A particle in a polyomino of 15 squares

· · A B · ·
C D E F · ·
G H I J K L
M N · O · ·

A to O are unit squares. Bound the lowest eigenvalue λ of the continuum −∇² in the lettered region, with ψ = 0 on its walls. Which shared edges matter most to the lower bound?

Bounds are rounded outwards (lower ones down, upper ones up). Gaps and losses come from the printed bounds.

Enlarging the region lowers λ, so the enclosing 6×4 box gives λ ≥ π²(1/36 + 1/16) ≥ 0.8910. Rounding it into a disc of the same area 15 also lowers it (Faber–Krahn), so λ ≥ 2.4048²π/15 ≥ 1.211. Along a wall-to-wall chord of length ℓ, the kinetic energy is at least π²/ℓ² per unit probability. Summed over the axis-parallel chords through a point, 1/ℓ² is 1/36 + 1/16 = 13/144 in J; 1/16 + 1/16 = 1/8 in F; 1/36 + 1/9 = 5/36 in G, H and I; 1/16 + 1/9 = 25/144 in C, D and E; 1/16 + 1/4 = 5/16 in B; 1/9 + 1/4 = 13/36 in A, M and N; and no less in K, L and O. So λ ≥ 13π²/144 ≥ 0.8910.

The inscribed 4×2 rectangle CDEFGHIJ gives λ ≤ 5π²/16 ≤ 3.085. A better trial state mixes the normalized ground states of three rectangles, each extended by zero: u₁ on CDEFGHIJ (4×2, level 3.085), u₂ on ABEFIJ (2×3, level 3.565) and u₃ on CDGHMN (2×3, level 3.565). Where they overlap, (∫uᵢuⱼ, ∫∇uᵢ·∇uⱼ) is (0.486, 0.834) for u₁u₂ and u₁u₃. These are rounded to the safe side, and ψ = 2u₁ + u₂ + u₃ has ∫ψ² ≥ 9.888 and ∫|∇ψ|² ≤ 26.142, so λ ≤ 2.644.

Hersch's method gives each shared edge its own number p, and adds p∫ψ² over that edge to the energy on one side and −p∫ψ² on the other, which changes nothing in total. Each square then separates into intervals with these Robin coefficients at their ends (∞ at walls), and λ is at least the lowest square's level. The table gives each interval's two coefficients and its ground state, with rounded constants and coordinates measured within the square, and adds up the exact levels, each rounded down.

square | x ends: ground state | y ends: ground state | level ≥
A | (∞, 0.53): sin(1.85x) | (−1.42, ∞): sinh(1.17(1−y)) | 3.421 − 1.371 = 2.050
B | (−0.53, ∞): sin(1.13(1−x)) | (−0.73, ∞): sin(0.876(1−y)) | 1.284 + 0.767 = 2.051
C | (∞, −0.76): sin(0.828x) | (−0.49, ∞): sin(1.18(1−y)) | 0.686 + 1.382 = 2.068
D | (0.76, −0.51): sinh(0.357x + 0.51) | (−0.14, ∞): sin(1.48(1−y)) | −0.128 + 2.179 = 2.051
E | (0.51, 0.52): cos(0.973x − 0.48) | (0.12, 1.42): cos(1.05y − 0.11) | 0.947 + 1.099 = 2.046
F | (−0.52, ∞): sin(1.14(1−x)) | (0.13, 0.73): cos(0.856y − 0.15) | 1.309 + 0.733 = 2.042
G | (∞, −0.65): sin(0.990x) | (0.7, 0.49): cos(1.04y − 0.59) | 0.979 + 1.073 = 2.052
H | (0.65, 0.36): cos(0.957x − 0.60) | (1.43, 0.14): cos(1.06y − 0.93) | 0.915 + 1.129 = 2.044
I | (−0.36, 0.3): cosh(0.414(1−x) + 0.92) | (∞, −0.12): sin(1.49y) | −0.172 + 2.221 = 2.049
J | (−0.3, 2.79): sin(0.937(1−x) + 0.32) | (2.81, −0.13): sin(1.08y + 0.37) | 0.877 + 1.173 = 2.050
K | (−2.79, 2.81): sinh(2.79(1−x) + 2.8) | (∞, ∞): sin(πy) | −7.784 + 9.869 = 2.085
L | (−2.81, ∞): sinh(2.79(1−x)) | (∞, ∞): sin(πy) | −7.778 + 9.869 = 2.091
M | (∞, −0.56): sin(1.10x) | (∞, −0.7): sin(0.921y) | 1.209 + 0.847 = 2.056
N | (0.56, ∞): sin(1.86(1−x)) | (∞, −1.43): sinh(1.19y) | 3.470 − 1.407 = 2.063
O | (∞, ∞): sin(πx) | (∞, −2.81): sinh(2.79y) | 9.869 − 7.778 = 2.091

Hence λ ≥ 2.042, set by F. Subdividing tightens this. Each row below uses the optimal p on its grid for the lower bound, and Rayleigh–Ritz with piecewise biquadratic functions for the upper one. Graded parts grow as 1:3:5:… from both ends.

parts per side | numbers p | functions | lower | upper | gap/upper | time
1 | 19 | 39 | 2.049 | 2.272 | 9.8% | 5 ms
2 equal | 98 | 197 | 2.134 | 2.249 | 5.1% | 10 ms
4 equal | 436 | 873 | 2.187 | 2.241 | 2.4% | 30 ms
8 equal | 1832 | 3665 | 2.214 | 2.237 | 1.0% | 0.1 s
8 graded | 1832 | 3665 | 2.222 | 2.235 | 0.58% | 0.1 s
16 graded | 7504 | 15009 | 2.2309 | 2.2345 | 0.16% | 0.5 s

The certificate's 2.042 closes 81% of the gap between Faber–Krahn's 1.211 and the upper bound 2.2345.

The undivided squares give 2.049 with optimal p. Here one edge at a time is held at p = 0, a plain Neumann cut, and the others are re-optimized.

edge | size of its best p | λ ≥ | loss
A–E | 1.42 | 1.799 | 0.250
H–N | 1.43 | 1.822 | 0.227
J–O | 2.82 | 1.931 | 0.118
J–K | 2.80 | 1.940 | 0.109
D–E | 0.51 | 1.959 | 0.090
G–H | 0.65 | 1.959 | 0.090
E–F | 0.52 | 1.972 | 0.077
H–I | 0.36 | 2.002 | 0.047
C–D | 0.77 | 2.010 | 0.039
B–F | 0.73 | 2.017 | 0.032
G–M | 0.70 | 2.024 | 0.025
C–G | 0.49 | 2.034 | 0.015
A–B | 0.53 | 2.034 | 0.015
M–N | 0.56 | 2.035 | 0.014

No other edge costs more than the last row. The largest p, 2.82 at K–L (tied with one other), isn't the most needed: its two squares hold 0.1% of the best trial state, and those of A–E hold 25%.